Handy–Bessis bounds for a superconducting island with Josephson energy 5 cos φ + 4 cos 3φ − 20 cos 4φ

A superconducting island has H = 4n² + V in units of its charging energy e²/2C, with V = 5 cos φ + 4 cos 3φ − 20 cos 4φ. The phase φ has period 2π, and n = −i d/dφ counts Cooper pairs, with no cut-off. Bound the lowest level, E₀.

Bounds, including derived ones, are rounded outwards (lower ones down, upper ones up). Widths come from the printed numbers.

The lowest state has no node, so cₜ = ∫ψ cos tφ dφ are the moments of a positive measure. For a test function h, (H − E)h = R with
  R = −4h″ + (5 cos φ + 4 cos 3φ − 20 cos 4φ − E)h.
At E = E₀, ∫Rψ dφ = 0. Taking h = cos tφ gives
  −10cₜ₊₄ + 2cₜ₊₃ + 2.5cₜ₊₁ + [4t² − E]cₜ + 2.5cₜ₋₁ + 2cₜ₋₃ − 10cₜ₋₄ = 0
With c₀ = 1, in terms of E, c₁, c₂ and c₃,
  c₄ = −0.05E + 0.25c₁ + 0.2c₃
  c₅ = 0.25 − 0.01E + 0.45c₁ − 0.1Ec₁ + 0.45c₂ − 0.96c₃
  c₆ = 0.05 − 0.002E + 0.54c₁ − 0.02Ec₁ + 0.69c₂ − 0.1Ec₂ + 0.058c₃
  c₇ = (2100 − 129E − 8295c₁ − 40Ec₁ + 3880c₂ − 200Ec₂ + 36616c₃ − 1000Ec₃)/10000
  c₈ = (−44775 − 16254E + 250E² + 87330c₁ − 2540Ec₁ + 9505c₂ − 200Ec₂ + 101116c₃ − 2000Ec₃)/50000

Their Toeplitz matrix must be positive. Where that fails, some h has R > 0, which the integral above forbids at E₀. At E = −8.3,
  h = 52.2 − 14 cos φ + 18 cos 2φ − 7 cos 3φ + 17 cos 4φ − cos 5φ + 2 cos 6φ + cos 8φ
  h″ = 14 cos φ − 72 cos 2φ + 63 cos 3φ − 272 cos 4φ + 25 cos 5φ − 72 cos 6φ − 64 cos 8φ
  R = 214.26 + 283.8 cos φ + 154.9 cos 2φ + 130.2 cos 3φ + 127.1 cos 4φ + 117.2 cos 5φ + 108.1 cos 6φ + 111.5 cos 7φ + 92.3 cos 8φ + 16.5 cos 9φ − 20 cos 10φ + 2 cos 11φ − 10 cos 12φ
R is positive, with minimum 4.3 at φ ≈ ±2.63. As h > 0 too, the local energy E + R/h exceeds E, and E₀ > −8.3 (Barta).
At E = −6,
  h = −54 + 100 cos φ − 50 cos 2φ + 34 cos 3φ − 20 cos 4φ + 10 cos 5φ − 4 cos 6φ + 2 cos 7φ − cos 8φ
  h″ = −100 cos φ + 200 cos 2φ − 306 cos 3φ + 320 cos 4φ − 250 cos 5φ + 144 cos 6φ − 98 cos 7φ + 64 cos 8φ
  R = 194 + 25 cos φ − 5 cos 2φ + 9 cos 3φ + 4 cos 4φ − 102 cos 5φ − 2 cos 6φ + 11.5 cos 7φ − 37 cos 8φ − 110.5 cos 9φ + 44 cos 10φ − 22 cos 11φ + 10 cos 12φ
R is positive, with minimum 16 at φ ≈ ±2.80. Here h changes sign at φ ≈ ±1.03. Kept only where h < 0, so that hR < 0, the test function is a trial state of energy below E, so E₀ < −6.
The table has the best bounds found as more moments are used, each with an exactly checked h. Diagonalization guides the search for E. The interval's width is relative to the first excitation energy, E₁ − E₀ ≈ 7.43.

moments up to | largest parity block | E₀ | width | seconds
harmonic 4 | 3 | [−29.2, 21.0] | 6.8 | 0.04
harmonic 6 | 4 | [−25.7, 20.2] | 6.2 | 0.03
harmonic 8 | 5 | [−12.8, 2.7] | 2.1 | 0.04
harmonic 10 | 6 | [−10.6, −2.6] | 1.1 | 0.05
harmonic 12 | 7 | [−8.0, −6.3] | 0.23 | 0.06
harmonic 14 | 8 | [−7.47, −7.13] | 0.046 | 0.07
harmonic 16 | 9 | [−7.324, −7.278] | 0.0062 | 0.09
harmonic 20 | 11 | [−7.30123, −7.30057] | 8.9×10⁻⁵ | 0.1
harmonic 24 | 13 | [−7.3009038, −7.3008981] | 7.7×10⁻⁷ | 0.2
harmonic 28 | 15 | [−7.30090101, −7.30090097] | 5.4×10⁻⁹ | 0.2

Perturbation theory about the free island multiplies its lowest state by 1 + h₁ + h₂ + …, with
  h₁ = (−180 cos φ − 16 cos 3φ + 45 cos 4φ)/144
Its partial sums, of the terms as rounded, compare with the best bounds on E₀ as follows.

order | energy term | sum | (sum − nearer bound)/(E₁ − E₀)
0 and 1 | 0 | 0 | 0.98
2 | −233/36 ≈ −6.472 | −6.472 | 0.11
3 | −325/144 ≈ −2.257 | −8.729 | −0.19
4 | ≈ 0.528 | −8.201 | −0.12
5 | ≈ 1.593 | −6.608 | 0.093
6 | ≈ 0.207 | −6.401 | 0.12

Let E* be the lowest level for V = 2.5 cos φ + 4 cos 3φ − 20 cos 4φ. With test functions h,
  R = −4h″ + (2.5 cos φ + 4 cos 3φ − 20 cos 4φ − E)h
  −10cₜ₊₄ + 2cₜ₊₃ + 1.25cₜ₊₁ + [4t² − E]cₜ + 1.25cₜ₋₁ + 2cₜ₋₃ − 10cₜ₋₄ = 0
  c₄ = −0.05E + 0.125c₁ + 0.2c₃
  c₅ = 0.125 − 0.01E + 0.425c₁ − 0.1Ec₁ + 0.325c₂ − 0.96c₃
  c₆ = 0.025 − 0.002E + 0.41c₁ − 0.02Ec₁ + 0.665c₂ − 0.1Ec₂ − 0.067c₃
At E = −10,
  h = 1260 − 600 cos φ + 100 cos 2φ − 200 cos 3φ + 350 cos 4φ − 100 cos 5φ + cos 6φ
  h″ = 600 cos φ − 400 cos 2φ + 1800 cos 3φ − 5600 cos 4φ + 2500 cos 5φ − 36 cos 6φ
  R = 7950 − 1225 cos φ − 810 cos 2φ + 2404.5 cos 3φ − 875 cos 4φ − 4361.25 cos 5φ − 1371 cos 6φ + 2701.25 cos 7φ − 3700 cos 8φ + 1002 cos 9φ − 10 cos 10φ
R is positive, with minimum 660 at φ = π. Also h > 0, so E* > −10.
Moments up to harmonic 28 put E* in [−5.22859261, −5.22859257], and E* − E₀ in [2.07230836, 2.07230844].